Rydberg blockade on a 20-site patch of the Lieb lattice, at detuning Δ = 6

20 atoms sit on a square grid of spacing 1 (dots are empty):
  .  .  1  .  2  .  .
  3  4  5  6  7  8  9
  .  . 10  . 11  .  .
 12 13 14 15 16 17 18
  .  . 19  . 20  .  .
A radius of 1.6 blockades 36 pairs. No such pair may be doubly excited. In units of half the Rabi frequency, H = −Σ σˣᵢ − Δk on the allowed configurations, where k counts excited atoms and Δ = 6. Bound the lowest energy E₀.

Bounds, including those on Hψ/ψ, ⟨k⟩ and the cliques' levels, are rounded outwards (lower ones down, upper ones up). Widths come from the printed bounds.

Keeping the blockade only inside the cliques {1,5,6}, {2}, {3,4}, {7,8,11}, {9}, {10,13,14}, {12}, {15,19}, {16,17,20}, {18} enlarges the space, which can only lower the energy. Each clique is then a superatom whose drive grows as √size, with lowest level −(6 + √(36 + 4×3))/2 > −6.465, −(6 + √(36 + 4×2))/2 > −6.317 and −(6 + √(36 + 4×1))/2 > −6.163, so E₀ ≥ −4×6.465 − 2×6.317 − 4×6.163 = −63.146.

Off-diagonal elements are ≤ 0, so E₀ ≥ min Hψ/ψ for any ψ > 0 (Barta). The N(k) configurations with k excitations leave at most F(k) atoms free to be excited. Take ψ = 3.1ᵏ. Then Hψ/ψ (last column) is lowest for an excited set that leaves the most free:
k | N | such a set | its free atoms | F | −k/3.1 − 6k − 3.1F ≥
0 | 1 | {} | {1…20} | 20 | −62
1 | 20 | {3} | {1,2,5…20} | 18 | −62.13
2 | 154 | {3,9} | {1,2,5,6,7,10…20} | 16 | −62.25
3 | 596 | {3,9,12} | {1,2,5,6,7,10,11,14…20} | 14 | −62.37
4 | 1268 | {3,9,12,18} | {1,2,5,6,7,10,11,14,15,16,19,20} | 12 | −62.5
5 | 1530 | {1,2,3,9,12} | {10,11,14…20} | 9 | −59.52
6 | 1062 | {1,2,3,9,12,18} | {10,11,14,15,16,19,20} | 7 | −59.64
7 | 432 | {1,2,3,9,10,12,19} | {11,16,17,18,20} | 5 | −59.76
8 | 108 | {1,2,3,9,10,12,18,19} | {11,16,20} | 3 | −59.89
9 | 16 | {1,2,3,9,10,11,12,18,19} | {20} | 1 | −60.01
10 | 1 | {1,2,3,9,10,11,12,18,19,20} | {} | 0 | −63.23
So this ψ gives E₀ ≥ −63.23. From above, ψ = 9.6ᵏ weights the rows by N×92.16ᵏ, mostly k = 8 (1.07%), k = 9 (14.63%) and k = 10 (84.25%). The unrounded weights give ⟨k⟩ ≥ 9.8308, so E₀ ≤ −(6 + 2/9.6)⟨k⟩ ≤ −61.03.

Now let ψ be any function of k. Barta gives E₀ ≥ −61.83 if every ratio r(k) = ψ(k+1)/ψ(k) has F(k)r(k) ≤ 61.83 − 6k − k/r(k−1). Rounding each down:
  r(0) = 61.83/20 → 3.091
  r(1) = (61.83 − 6 − 1/3.091)/18 → 3.083
  r(2) = (61.83 − 12 − 2/3.083)/16 → 3.073
  r(3) = (61.83 − 18 − 3/3.073)/14 → 3.06
  r(4) = (61.83 − 24 − 4/3.06)/12 → 3.043
  r(5) = (61.83 − 30 − 5/3.043)/9 → 3.354
  r(6) = (61.83 − 36 − 6/3.354)/7 → 3.434
  r(7) = (61.83 − 42 − 7/3.434)/5 → 3.558
  r(8) = (61.83 − 48 − 8/3.558)/3 → 3.86
  r(9) = (61.83 − 54 − 9/3.86)/1 → 5.498
and finally 61.83 − 60 − 10/5.498 ≈ 0.011 ≥ 0. This is a tridiagonal eigenproblem with squared off-diagonals (k+1)F(k) = 20, 36, 48, 56, 60, 54, 49, 40, 27, 10. Rayleigh's upper bound replaces F(k) by its mean (k+1)N(k+1)/N(k), giving 20, 2²×154/20 ≈ 30.8, 3²×596/154 ≈ 34.8, 4²×1268/596 ≈ 34.0, 5²×1530/1268 ≈ 30.2, 6²×1062/1530 ≈ 25.0, 7²×432/1062 ≈ 19.9, 8²×108/432 ≈ 16.0, 9²×16/108 ≈ 12.0, 10²×1/16 ≈ 6.25.

Or each excited atom brings its own factor:
atoms | neighbours | factor | true occupation ≈
3, 9, 12, 18 | 3: {4} | 5.93 | 0.97
1, 2, 19, 20 | 1: {4,5,6} | 5.89 | 0.97
4, 8, 13, 17 | 4: {1,3,5,10} | 0.23 | <0.0001
5, 7, 14, 16 | 5: {1,4,6,10} | 0.31 | <0.0001
6, 15 | 6: {1,2,5,7,10,11} | 0.23 | <0.0001
10, 11 | 10: {4,5,6,13,14,15} | 5.89 | 0.97
Of the 5188 configurations, none is worse than the first of these three:
  {4,6,8,13,15,17} excited, none free: −36 − 6/0.23 ≥ −62.087
  {3,5,7,9,13,15,17} excited, none free: −42 − 2/5.93 − 2/0.31 − 3/0.23 ≥ −61.833
  {3,9,12,18} excited, {1,2,5,6,7,10,11,14,15,16,19,20} free: −24 − 4/5.93 − 6×5.89 − 4×0.31 − 2×0.23 ≥ −61.715
So E₀ ≥ −62.087, against −63.23 with one factor.

Barta's and Rayleigh's bounds, each optimized separately, with parameters counted after symmetry and widths relative to the 1.623204 that driving provably gains below −60:
  ψ(k), from the two tridiagonal eigenvalues (10 parameters): [−61.8219, −61.0336], 49%
  a factor per excited atom (6 parameters): [−61.6932, −61.6231], 4.3%
  × a function of k (15 parameters): [−61.6317, −61.6231], 0.53%
  × a factor per free atom (20 parameters, 0.4 s): [−61.623252, −61.623204], 0.0030%
  × pair factors at distance 2 in the blockade graph (35 parameters, 0.5 s): [−61.623233, −61.623204], 0.0018%
  eigenvector (all 5188 configurations): [−61.623205, −61.623204]

Eigenvectors also give E₀ ≥ −59.1901 at Δ = 5.75 and −64.0614 at 6.25. By concavity in Δ, the ground state's ⟨k⟩ lies between 4(61.623204 − 59.1901) = 9.732416 and 4(64.0614 − 61.623204) = 9.752784. So a measurement finds the one maximum independent set with probability ≥ ⟨k⟩ − 9 ≥ 0.732416 (numerically 0.77).